Twelve strictly correlated electrons in a dome-shaped cloud

In continuous three-dimensional space, twelve electrons have a density ρ ∝ (1 − r²/4)³ for r < 2. Pairs at distance d repel with w = 1/d. V is the least mean repulsion of any plan, a joint distribution of the 12 positions with density ρ.

Bounds on V are rounded outwards (lower ones down, upper ones up), and percentages come from the printed numbers unless stated otherwise. Each ⟨1/r⟩_k is rounded up.

A simple plan puts electron k in the k-th concentric shell of unit charge, in a random direction. By Newton's theorem it sees the inner ones as central charges, so V ≤ Σ(k − 1)⟨1/r⟩_k ≤ 1·1.81 + 2·1.48 + 3·1.29 + 4·1.16 + 5·1.06 + 6·0.974 + 7·0.902 + 8·0.838 + 9·0.776 + 10·0.712 + 11·0.628 ≤ 58.5.

Upper bounds. The mean number N(r) within r is 1, 2, … at r = 0.483, 0.624, 0.730, 0.822, 0.907, 0.988, 1.07, 1.15, 1.24, 1.34, 1.48. Cut ρ into 2400 thin shells of equal weight, deal them into 200 equally likely configurations, optimize each one's angles and rotate it at random. Placing electrons at N(r) = t, 1 + t, 2 + t, … for 0 < t < 1 gives V ≤ 49.529, the zigzag t, 2 − t, 2 + t, 4 − t, 4 + t, … gives 49.457, and annealing the deal gives 49.439 (11 s).

Lower bounds. Suppose w ≥ g = u(r) + u(r′) + Σ_{l≤L} K_l(r, r′) P_l(cos θ) at all radii and mutual angles θ, where each kernel K_l is positive semidefinite. Summed over all pairs and self-pairs, its term is a sum of squared multipole moments, which average at least those of ρ (zero for l > 0). So V ≥ 11∫ρu + ½∬ρρK₀ − ½Σ∫ρK_l(r, r). A semidefinite program finds g in 20 radial splines, and interval arithmetic checks it everywhere, lowering it slightly where needed. Gaps to the best plan are relative to its repulsion:
L | unknowns | V ≥ | gap | time | g at r = r′ = 0.99
0 | 210 | 35.791 | 28% | 5 s | 0.505
1 | 420 | 46.600 | 5.7% | 7 s | 0.712 + 0.311 cos θ
2 | 630 | 48.659 | 1.6% | 7 s | 0.776 + 0.405 cos θ + 0.133 P₂
3 | 840 | 49.344 | 0.19% | 8 s | 0.818 + 0.481 cos θ + 0.223 P₂ + 0.072 P₃
4 | 1050 | 49.387 | 0.11% | 11 s | 0.833 + 0.509 cos θ + 0.261 P₂ + 0.101 P₃ + 0.022 P₄
6 | 1470 | no gain | 0.11% | 16 s | 0.833 + 0.509 cos θ + 0.260 P₂ + 0.101 P₃ + 0.022 P₄
Terms of g under 0.0005 in size are left out.

So 49.387 ≤ V ≤ 49.439. What follows is uncertified. In the best plan, multipole fluctuations account for 7% of the unrounded gap (l = 1), 5% (l = 2), 8% (l = 3) and 10% (l = 4). The rest is any other l, w − g on the plan's pairs, and discretization.

The bound's derivative approximates the Kantorovich potential v = δV/δρ; a trap −v would balance the repulsion. The last three columns are averages over the best plan, for an electron at r and for the count within r:
r | N(r) | ρ | v − v(1.7) | r² × outward force | distance to nearest neighbour | count's variance
0.28 | 0.21 | 2.2 | 5.66 | 0.18 | 0.83 | 0.17
0.4 | 0.59 | 2.1 | 5.34 | 0.50 | 0.84 | 0.24
0.6 | 1.80 | 1.8 | 4.59 | 1.52 | 0.87 | 0.16
0.73 | 3.00 | 1.5 | 4.01 | 2.50 | 0.85 | 0.93
0.84 | 4.20 | 1.3 | 3.49 | 3.40 | 0.88 | 0.16
0.94 | 5.41 | 1.1 | 3.01 | 4.21 | 0.95 | 0.93
1 | 6.15 | 0.99 | 2.73 | 4.68 | 0.99 | 0.26
1.1 | 7.39 | 0.80 | 2.26 | 5.43 | 1.0 | 0.45
1.2 | 8.56 | 0.62 | 1.82 | 6.21 | 1.0 | 0.87
1.4 | 10.47 | 0.31 | 1.01 | 7.42 | 1.1 | 0.34
1.6 | 11.58 | 0.11 | 0.311 | 8.29 | 1.2 | 0.24
1.7 | 11.85 | 0.050 | 0 | 8.66 | 1.3 | 0.13

How closely the rounded series for g follow w at r = r′ = 0.99 (rounded and not yet lowered, they can slightly exceed it):
θ | w | L = 1 | L = 2 | L = 4 | L = 6
15° | 3.869 | 1.012 | 1.287 | 1.656 | 1.655
30° | 1.951 | 0.981 | 1.210 | 1.470 | 1.470
45° | 1.320 | 0.932 | 1.096 | 1.231 | 1.231
60° | 1.010 | 0.868 | 0.962 | 1.004 | 1.004
75° | 0.830 | 0.792 | 0.828 | 0.829 | 0.829
90° | 0.714 | 0.712 | 0.710 | 0.711 | 0.711
105° | 0.637 | 0.632 | 0.618 | 0.635 | 0.635
120° | 0.583 | 0.557 | 0.557 | 0.584 | 0.584
150° | 0.523 | 0.443 | 0.508 | 0.523 | 0.522
180° | 0.505 | 0.401 | 0.504 | 0.506 | 0.505

Each program's dual is a relaxed pair distribution. In any plan 12 + 2⟨Σ_{i<j} P_l(cos θ)⟩ is a mean square, but these distributions need to keep it nonnegative only for l ≤ L:
l | L = 1 | L = 2 | L = 4 | L = 6 | plan
1 | 0.2 | 0.1 | 0.02 | 0.02 | 0.03
2 | −50 | 1.3 | 1.4 | 1.4 | 1.6
3 | 29 | −39 | 1.2 | 1.2 | 0.7
4 | 53 | 62 | 1.0 | 0.9 | 2.2
5 | −7 | 2.2 | 24 | 24 | 24
6 | −16 | 35 | 27 | 27 | 17

Some of the plan's configurations, as radii and angles from the outermost, with their repulsion before rounding:
1.7 at 0°, 1.6 at 88°, 1.2 at 180°, 1.1 at 112°, 1.1 at 112°, 0.94 at 64°, 0.93 at 63°, 0.83 at 116°, 0.82 at 54°, 0.81 at 117°, 0.62 at 43°, 0.22 at 138°: repulsion 49.3
1.6 at 0°, 1.5 at 86°, 1.2 at 166°, 1.2 at 103°, 1.1 at 119°, 1.0 at 72°, 0.89 at 59°, 0.86 at 106°, 0.77 at 54°, 0.74 at 126°, 0.57 at 41°, 0.32 at 136°: repulsion 49.4
1.5 at 0°, 1.5 at 87°, 1.3 at 97°, 1.3 at 164°, 1.1 at 119°, 1.0 at 72°, 0.92 at 61°, 0.92 at 106°, 0.71 at 130°, 0.70 at 53°, 0.55 at 44°, 0.38 at 132°: repulsion 49.4
1.4 at 0°, 1.4 at 84°, 1.3 at 97°, 1.3 at 165°, 1.1 at 120°, 1.1 at 72°, 0.92 at 62°, 0.92 at 105°, 0.70 at 56°, 0.70 at 130°, 0.51 at 42°, 0.43 at 133°: repulsion 49.4
1.5 at 0°, 1.5 at 90°, 1.3 at 96°, 1.3 at 175°, 1.0 at 66°, 1.0 at 112°, 0.98 at 112°, 0.97 at 66°, 0.62 at 48°, 0.62 at 128°, 0.59 at 49°, 0.47 at 128°: repulsion 49.3